Effective mass along ∇x from the ground state's density, in a rhombohedral lattice with space group R3

In the infinite continuum, H = −∇² + (∇²√ρ)/√ρ has ground state √ρ, where

ρ = 1 − 0.1 C₁ − 0.2 C₂ + 0.15 C₃
C₁ = cos(x + z) + cos(y − z) + cos(x − y − z)
C₂ = sin(x − 2z) − sin(y + 2z) − sin(x − y + 2z)
C₃ = sin(2x − y) − sin(x − 2y) − sin(x + y)

The coordinates are the phases of the reciprocal basis vectors, in which ∇² = ∂x² + ∂x∂y + ∂y² + 0.25∂z². For small k along ∇x the lowest band is φ|k|². Bound φ = m/m*, which is also a mean-field condensate's superfluid fraction at this density.

Bounds and percentage ranges are rounded outwards (lower limits down, upper ones up). Percentages come from the printed numbers.

For periodic u, the state √ρ exp(iκ(x + u)) has energy κ²J, where J = ⟨ρ|∇(x + u)|²⟩ is a mean over the cell. The best u is exact to order κ², so φ = min J. Subdividing the cell proves 0.17 ≤ ρ ≤ 1.83, so φ ≥ 0.17. By Cauchy–Schwarz, any conserved current also gives a lower bound. A uniform one gives φ ≥ 1/⟨1/ρ⟩ ≥ 0.86. At fixed x, ρ averages to 1, so no u(x) improves on φ ≤ 1.

Any u has a residual r = ∇·ρ∇(x + u), and correcting it would lower J by exactly ⟨r (−∇·ρ∇)⁻¹ r⟩. Replacing ρ there by its extremes puts the minimum between J − R/0.17 and J − R/1.83, where R = ⟨r (−∇²)⁻¹ r⟩. These 42 waves are needed, with −∇²f = tf:

wave | t | mean square
f₁ = sin(x + z) | 1.25 | 1/2
f₂ = sin(x − y − z) | 1.25 | 1/2
f₃ = sin(y − z) | 1.25 | 1/2
f₄ = cos(x − 2z) | 2 | 1/2
f₅ = cos(x − y + 2z) | 2 | 1/2
f₆ = cos(y + 2z) | 2 | 1/2
f₇ = cos(2x − y) | 3 | 1/2
f₈ = cos(x + y) | 3 | 1/2
f₉ = cos(x + z) | 1.25 | 1/2
f₁₀ = cos(x − y − z) | 1.25 | 1/2
f₁₁ = cos(y − z) | 1.25 | 1/2
f₁₂ = sin(x − 2z) | 2 | 1/2
f₁₃ = sin(x − y + 2z) | 2 | 1/2
f₁₄ = sin(y + 2z) | 2 | 1/2
f₁₅ = cos 3z | 2.25 | 1/2
f₁₆ = sin(2x − y) | 3 | 1/2
f₁₇ = sin(x + y) | 3 | 1/2
f₁₈ = sin(x − 2y) | 3 | 1/2
f₁₉ = cos(2x − z) | 4.25 | 1/2
f₂₀ = cos(2x − 2y + z) | 4.25 | 1/2
f₂₁ = cos(2y + z) | 4.25 | 1/2
f₂₂ = sin(2x + 2z) | 5 | 1/2
f₂₃ = sin(2x − 2y − 2z) | 5 | 1/2
f₂₄ = sin(x − y − 4z) | 5 | 1/2
f₂₅ = sin(2y − 2z) | 5 | 1/2
f₂₆ = sin(y − 4z) | 5 | 1/2
f₂₇ = cos(2x − y − 3z) | 5.25 | 1/2
f₂₈ = cos(x + y − 3z) | 5.25 | 1/2
f₂₉ = cos(3x − y + z) | 7.25 | 1/2
f₃₀ = cos(3x − 2y − z) | 7.25 | 1/2
f₃₁ = cos(2x + y + z) | 7.25 | 1/2
f₃₂ = cos(x + 2y − z) | 7.25 | 1/2
f₃₃ = sin(3x − y − 2z) | 8 | 1/2
f₃₄ = sin(3x − 2y + 2z) | 8 | 1/2
f₃₅ = sin(2x + y − 2z) | 8 | 1/2
f₃₆ = sin(2x − 4z) | 8 | 1/2
f₃₇ = sin(x + 2y + 2z) | 8 | 1/2
f₃₈ = sin 3x | 9 | 1/2
f₃₉ = sin(3x − 3y) | 9 | 1/2
f₄₀ = sin 3y | 9 | 1/2
f₄₁ = sin(4x − 2y) | 12 | 1/2
f₄₂ = sin(2x + 2y) | 12 | 1/2

∇x·∇C₁ = −f₁ − 0.5 f₂ − 0.5 f₃, ∇x·∇C₂ = f₄ − 0.5 f₅ − 0.5 f₆ and ∇x·∇C₃ = 1.5 f₇ − 1.5 f₈. So u = 0 has r = 0.1 f₁ + 0.05 f₂ + 0.05 f₃ − 0.2 f₄ + 0.1 f₅ + 0.1 f₆ + 0.225 f₇ − 0.225 f₈ and R = 0.1²×(1/2)/1.25 + 0.05²×(1/2)/1.25 + 0.05²×(1/2)/1.25 + 0.2²×(1/2)/2 + 0.1²×(1/2)/2 + 0.1²×(1/2)/2 + 0.225²×(1/2)/3 + 0.225²×(1/2)/3 ≈ 0.03788, giving 0.777 ≤ φ ≤ 0.980, which gains nothing from below. Next vary u in f₄, f₇ and f₈.

−∇·(C₁∇f₄) = (1/2) f₁₀ + (1/2) f₁₁ + (3/4) f₁₅ + (5/4) f₁₉ + (3/2) f₂₇ + (3/2) f₂₈
−∇·(C₂∇f₄) = −(3/4) f₁₆ − (3/4) f₁₇ + (5/4) f₂₄ + (5/4) f₂₆ + 2 f₃₆
−∇·(C₃∇f₄) = (1/4) f₁₃ − (1/4) f₁₄ − f₂₃ + f₂₅ + (7/4) f₃₃ − (7/4) f₃₅
−∇·(C₁∇f₇) = (3/4) f₉ + (3/4) f₁₀ + (3/2) f₁₉ + (3/2) f₂₀ + (9/4) f₂₉ + (9/4) f₃₀
−∇·(C₂∇f₇) = (3/4) f₁₂ − (3/4) f₁₃ − (3/2) f₂₂ + (3/2) f₂₃ + (9/4) f₃₃ − (9/4) f₃₄
−∇·(C₃∇f₇) = (3/4) f₁₇ + (3/4) f₁₈ − (9/4) f₃₈ − (9/4) f₃₉ + 3 f₄₁
−∇·(C₁∇f₈) = (3/4) f₉ + (3/4) f₁₁ + (3/2) f₁₉ + (3/2) f₂₁ + (9/4) f₃₁ + (9/4) f₃₂
−∇·(C₂∇f₈) = (3/4) f₁₂ − (3/4) f₁₄ − (3/2) f₂₂ + (3/2) f₂₅ + (9/4) f₃₅ − (9/4) f₃₇
−∇·(C₃∇f₈) = −(3/4) f₁₆ + (3/4) f₁₈ + (9/4) f₃₈ + (9/4) f₄₀ − 3 f₄₂

With coefficients c₄, c₇ and c₈, J = 1 + 0.2 c₄ − 0.225 c₇ + 0.225 c₈ + c₄² + 1.5 c₇² + 1.5 c₈². Near its minimum, u = −0.1 f₄ + 0.07 f₇ − 0.07 f₈ has J ≈ 0.9732 and
r = 0.1 f₁ + 0.05 f₂ + 0.05 f₃ + 0.1 f₅ + 0.1 f₆ + 0.015 f₇ − 0.015 f₈ + 0.00025 f₁₀ − 0.01025 f₁₁ − 0.00675 f₁₃ + 0.00675 f₁₄ − 0.0075 f₁₅ + 0.007125 f₁₆ + 0.007125 f₁₇ − 0.0125 f₁₉ + 0.0105 f₂₀ − 0.0105 f₂₁ + 0.006 f₂₃ − 0.025 f₂₄ − 0.006 f₂₅ − 0.025 f₂₆ − 0.015 f₂₇ − 0.015 f₂₈ + 0.01575 f₂₉ + 0.01575 f₃₀ − 0.01575 f₃₁ − 0.01575 f₃₂ + 0.05775 f₃₃ − 0.0315 f₃₄ − 0.05775 f₃₅ − 0.04 f₃₆ + 0.0315 f₃₇ + 0.04725 f₃₈ + 0.023625 f₃₉ + 0.023625 f₄₀ − 0.0315 f₄₁ − 0.0315 f₄₂.
Then R ≈ 0.0124 (its largest parts being 32% from f₁, 20% from f₅ and 20% from f₆), so 0.900 ≤ φ ≤ 0.967. The best u has the symmetry of ∇x·∇ρ, and all such waves up to a cutoff give:

symmetrized waves in u | J ≤ | φ ≥ | φ ≤ | width/(1 − φ) | time
20 with t ≤ 3 | 0.962 | 0.950 | 0.961 | 27% | 6 ms
50 with t ≤ 5.25 | 0.9614 | 0.9522 | 0.9605 | 20% | 2 ms
112 with t ≤ 11 | 0.9598 | 0.9583 | 0.9597 | 3.5% | 6 ms
280 with t ≤ 19.25 | 0.95951 | 0.95930 | 0.95949 | 0.47% | 15 ms
396 with t ≤ 23.25 | 0.959476 | 0.959411 | 0.959470 | 0.15% | 29 ms

So 1.042242 ≤ m*/m ≤ 1.042307. The table's percentages take 1 − φ as 0.04053. Second order in ρ − 1 gives 1 − 0.03788, which is provably too high, by 6.5% to 6.7% of 1 − φ. Along ∇z, φ lies in [0.9645, 0.9646], so that direction is lighter.

Changing the modulation gives:

ρ | second order | certified φ
1 − 0.05 C₁ − 0.1 C₂ + 0.075 C₃ | 0.9905 | [0.9903, 0.9904]
1 − 0.2 C₂ + 0.15 C₃ | 0.9681 | [0.9665, 0.9666]
1 − 0.1 C₁ + 0.15 C₃ | 0.9771 | [0.9764, 0.9765]
1 − 0.1 C₁ − 0.2 C₂ | 0.9790 | [0.9777, 0.9778]